Two-electron density-matrix bounds for singlet Be₂ at 3.7 Å, (4e, 8o)

The bond is stretched from 2.52 to 3.7 Å. H is the Coulomb Hamiltonian of 4 electrons in the 8 natural orbitals of a ¹Ag CASSCF/cc-pVDZ solution, with 2 inner orbitals (1 ag, 1 b₁u) kept full. This finite model is defined by its integrals in double precision, and its lower bounds say nothing about the continuum.

Orbitals (D2h labels; main atomic weights):
1 (ag): σ; Be 2s 100%
2 (b₁u): σ*; Be 2s 100%
3 (ag): σ; Be 2p 99%
4 (b₂u), 5 (b₃u): π; Be 2p 99%
6 (b₂g), 7 (b₃g): π*; Be 2p 100%
8 (b₁u): σ*; Be 2p 100%

The determinant Φ with occupations |22000000⟩ lies at −29.1419 hartree. E is H's lowest singlet eigenvalue, in millihartree (mEh) from there, and −E will be called the correlation energy. How closely does each positivity condition bound E, and what does it forbid?

Energy bounds are rounded outwards (lower ones down, upper ones up). The gaps and percentages that follow come from the printed numbers, and are rounded down where marked ≥.

⟨H⟩ is linear in the one- and two-electron density matrices (the moments), so its minimum under conditions that every state obeys is a lower bound, here certified in interval arithmetic. The minimizing moments are called the optimum. With annihilators a, occupations n = a†a and their total N, ⟨B†B⟩ ≥ 0 for any linear combination B of monomials aa (D), a†a† (Q) or a†a (G). For aaa (T1) or a†aa (T2), the three-electron terms cancel in ⟨B†B + BB†⟩ ≥ 0. The moments are spin-invariant, and obey the sum rules ⟨X(N − 4)⟩ = ⟨XS_z⟩ = 0 for X = 1 or a†a. So the 4 electrons form 3 singlet and 3 triplet pairs, and the 12 holes 21 and 45. The 202 distinct moments fill blocks of these sizes.
operators | Ag | B₁g | B₂g | B₃g | Au | B₁u | B₂u | B₃u
D, Q, spin 0 | 10 | 2 | 4 | 4 | 2 | 6 | 4 | 4
D, Q, spin 1 | 2 | 2 | 4 | 4 | 2 | 6 | 4 | 4
G, spin 0 | 12 | 4 | 8 | 8 | 4 | 12 | 8 | 8
G, spin 1 | 12 | 4 | 8 | 8 | 4 | 12 | 8 | 8
T1, spin 1/2 | 26 | 16 | 21 | 21 | 16 | 26 | 21 | 21
T1, spin 3/2 | 6 | 8 | 7 | 7 | 8 | 6 | 7 | 7
T2, spin 1/2 | 80 | 48 | 64 | 64 | 48 | 80 | 64 | 64
T2, spin 3/2 | 32 | 24 | 28 | 28 | 24 | 32 | 28 | 28

H couples Φ by V = 77 mEh to a function with occupations |11001100⟩ that lies Δ = 675 above it, so those two alone reach about Δ/2 − √(V² + Δ²/4) = −8.7. Full CI (60 ¹Ag functions) gives a state Ψ with the leading weights |22000000⟩ 0.815, |11001100⟩ 0.030, |11010010⟩ 0.030, |11100001⟩ 0.027, |20200000⟩ 0.013, |20020000⟩ 0.0089 and occupations 1.820, 1.791, 0.077, 0.068, 0.068, 0.063, 0.063, 0.049. Ψ proves E ≤ −87.4751 and is numerically exact, so a lower bound's gap to that is its own slack. Among cheaper upper bounds, CISD (21 functions) gives −80.2 and CISDT (39 functions) gives −80.3.

In the ladder, Pauli caps each spin orbital at one electron. An eigenvalue is the least value of a condition's mean square over B with coefficients of norm 1, and the last column has those below −10⁻⁵ of the next two conditions, at each optimum.
conditions | E ≥ | gap | gap over −E | seconds | eigenvalues
D | −442 | 354.5249 | 405% | 0.04 | Q −0.98, G −2.0
D+Pauli | −442 | 354.5249 | 405% | 0.04 | Q −0.98, G −2.0
DQ | −208.0 | 120.5249 | 138% | 0.06 | G −0.79, T1 −0.18
DG | −88.438 | 0.9629 | 1.1% | 0.09 | Q −0.0059, T1 −0.0099
DQG | −88.437 | 0.9619 | 1.1% | 0.1 | T1 −0.0042, T2 −0.014
DQG+T1 | −88.435 | 0.9599 | 1.1% | 0.2 | T2 −0.011
DQG+T2 | −87.5001 | 0.0250 | 0.029% | 1.0 | –
DQG+T1+T2 | −87.5001 | 0.0250 | 0.029% | 1.0 | –

The D+Pauli optimum violates Q, for example on orbitals 1 [σ] and 2 [σ*]. Take B₁ = a†₂↑a†₂↓ and B₂ = a†₁↑a†₁↓.
rounded mean of | Ψ | D+Pauli
B₁†B₁ = (1−n₂↑)(1−n₂↓) = 1 − n₂↑ − n₂↓ + n₂↑n₂↓ | 0.061 | 0.501
B₂†B₂ = (1−n₁↑)(1−n₁↓) = 1 − n₁↑ − n₁↓ + n₁↑n₁↓ | 0.047 | 0.474
B₁†B₂ = a₂↓a₂↑a†₁↑a†₁↓ = a†₁↑a†₁↓a₂↓a₂↑ | 0.044 | −1.434
In the last column the cross term's size exceeds the Cauchy–Schwarz limit √(0.501×0.474) = 0.487. For B = B₁ + B₂, ⟨B†B⟩ = 0.501 + 0.474 − 2×1.434 = −1.893, against 0.196 in Ψ. In all, Q closes 66% of the D+Pauli gap. Imposing this 2×2 block alone gives E ≥ −297, or 62% of the gain from Q. All of Q on these 2 orbitals gives E ≥ −216.3, or 96% of that gain.

The DQ optimum violates G, for example on orbitals 1 [σ] and 2 [σ*]. Take B₁ = a†₂↓a₁↓ and B₂ = a†₁↑a₂↑.
rounded mean of | Ψ | DQ
B₁†B₁ = n₁↓(1−n₂↓) = n₁↓ − n₁↓n₂↓ | 0.095 | 0.074
B₂†B₂ = (1−n₁↑)n₂↑ = n₂↑ − n₁↑n₂↑ | 0.080 | 0.044
B₁†B₂ = a†₁↓a₂↓a†₁↑a₂↑ = a†₁↑a†₁↓a₂↓a₂↑ | 0.044 | −0.577
In the last column the cross term's size exceeds the Cauchy–Schwarz limit √(0.074×0.044) = 0.057. For B = B₁ + B₂, ⟨B†B⟩ = 0.074 + 0.044 − 2×0.577 = −1.036, against 0.263 in Ψ. In all, G closes 99.2% of the DQ gap. Imposing this 2×2 block alone gives E ≥ −202.3, or 4.8% of the gain from G. All of G on these 2 orbitals gives E ≥ −200.3, or 6.4% of that gain.

Q adds next to nothing to DG.

T1 closes 0.2% of the DQG gap. Its eigenvalue −0.0042 at that optimum belongs to B = 0.77 a₈↑a₁↓a₁↑ + 0.52 a₈↑a₂↓a₂↑ + 0.16 a₈↑a₃↑a₁↓ − 0.14 a₈↑a₃↓a₁↑ + 0.13 a₈↑a₃↓a₃↑ + …

The DQG optimum violates T2, for example on orbitals 1 [σ], 2 [σ*] and 3 [σ]. Take B₁ = a†₃↓a₃↑a₁↑ and B₂ = a†₂↓a₂↑a₁↑ (braces are anticommutators).
rounded mean of | Ψ | DQG
{B₁†, B₁} = n₁↑n₃↑(1−n₃↓) + (1−n₁↑)(1−n₃↑)n₃↓ = n₃↓ + n₁↑n₃↑ − n₁↑n₃↓ − n₃↑n₃↓ | 0.0114 | 0.0055
{B₂†, B₂} = n₁↑n₂↑(1−n₂↓) + (1−n₁↑)(1−n₂↑)n₂↓ | 0.0008 | 0.0012
{B₁†, B₂} = [n₁↑ + (1−n₁↑)]a†₂↓a†₃↑a₃↓a₂↑ = a†₂↓a†₃↑a₃↓a₂↑ | 0.0024 | 0.0043
In the last column the cross term's size exceeds the Cauchy–Schwarz limit √(0.0055×0.0012) = 0.0026. For B = B₁ − B₂, ⟨B†B + BB†⟩ = 0.0055 + 0.0012 − 2×0.0043 = −0.0019, against 0.0074 in Ψ. In all, T2 closes 97% of the DQG gap. Imposing this 2×2 block alone gives E ≥ −88.430, or 0.7% of the gain from T2. All of T2 on these 3 orbitals gives E ≥ −88.392, or 4.8% of that gain.

T2 closes 97% of the DQG+T1 gap. Its eigenvalue −0.011 at that optimum belongs to B = 0.38 a†₂↓a₁↓a₁↑ − 0.35 n₃↓a₂↑ + 0.32 a†₂↓a₃↑a₁↓ − 0.28 a†₂↓a₃↓a₁↑ + 0.22 n₂↓a₂↑ + …

The optima's moments, here and above, are uncertified. In this selection, n with no arrow counts both spins, and S is an orbital's spin.
rounded mean of | Ψ | DQG+T1+T2 | DQG+T1 | DQG | DQ
n₁ | 1.820 | 1.820 | 1.820 | 1.821 | 1.080
n₂ | 1.791 | 1.791 | 1.786 | 1.786 | 1.018
n₃ | 0.077 | 0.077 | 0.078 | 0.078 | 0.387
n₄, n₅ | 0.068 | 0.069 | 0.069 | 0.069 | 0.306
n₆, n₇ | 0.063 | 0.063 | 0.063 | 0.063 | 0.303
n₈ | 0.049 | 0.049 | 0.052 | 0.052 | 0.299
a†₃↑a†₃↓a₂↓a₂↑ | −0.110 | −0.109 | −0.126 | −0.125 | 0.260
a†₃↑a†₃↓a₁↓a₁↑ | −0.094 | −0.094 | −0.100 | −0.099 | −0.327
a†₄↑a†₄↓a₂↓a₂↑ | −0.093 | −0.093 | −0.087 | −0.087 | 0.356
S₁·S₂ | −0.064 | −0.064 | −0.047 | −0.052 | 0.296
S₄·S₇ | −0.024 | −0.024 | −0.025 | −0.025 | 0.108

So −87.5001 ≤ E ≤ −87.4751. CISD provably holds at least 80.2/88.437 ≥ 90.6% of the correlation energy by DQG, and 80.2/87.5001 ≥ 91.6% by DQG+T1+T2.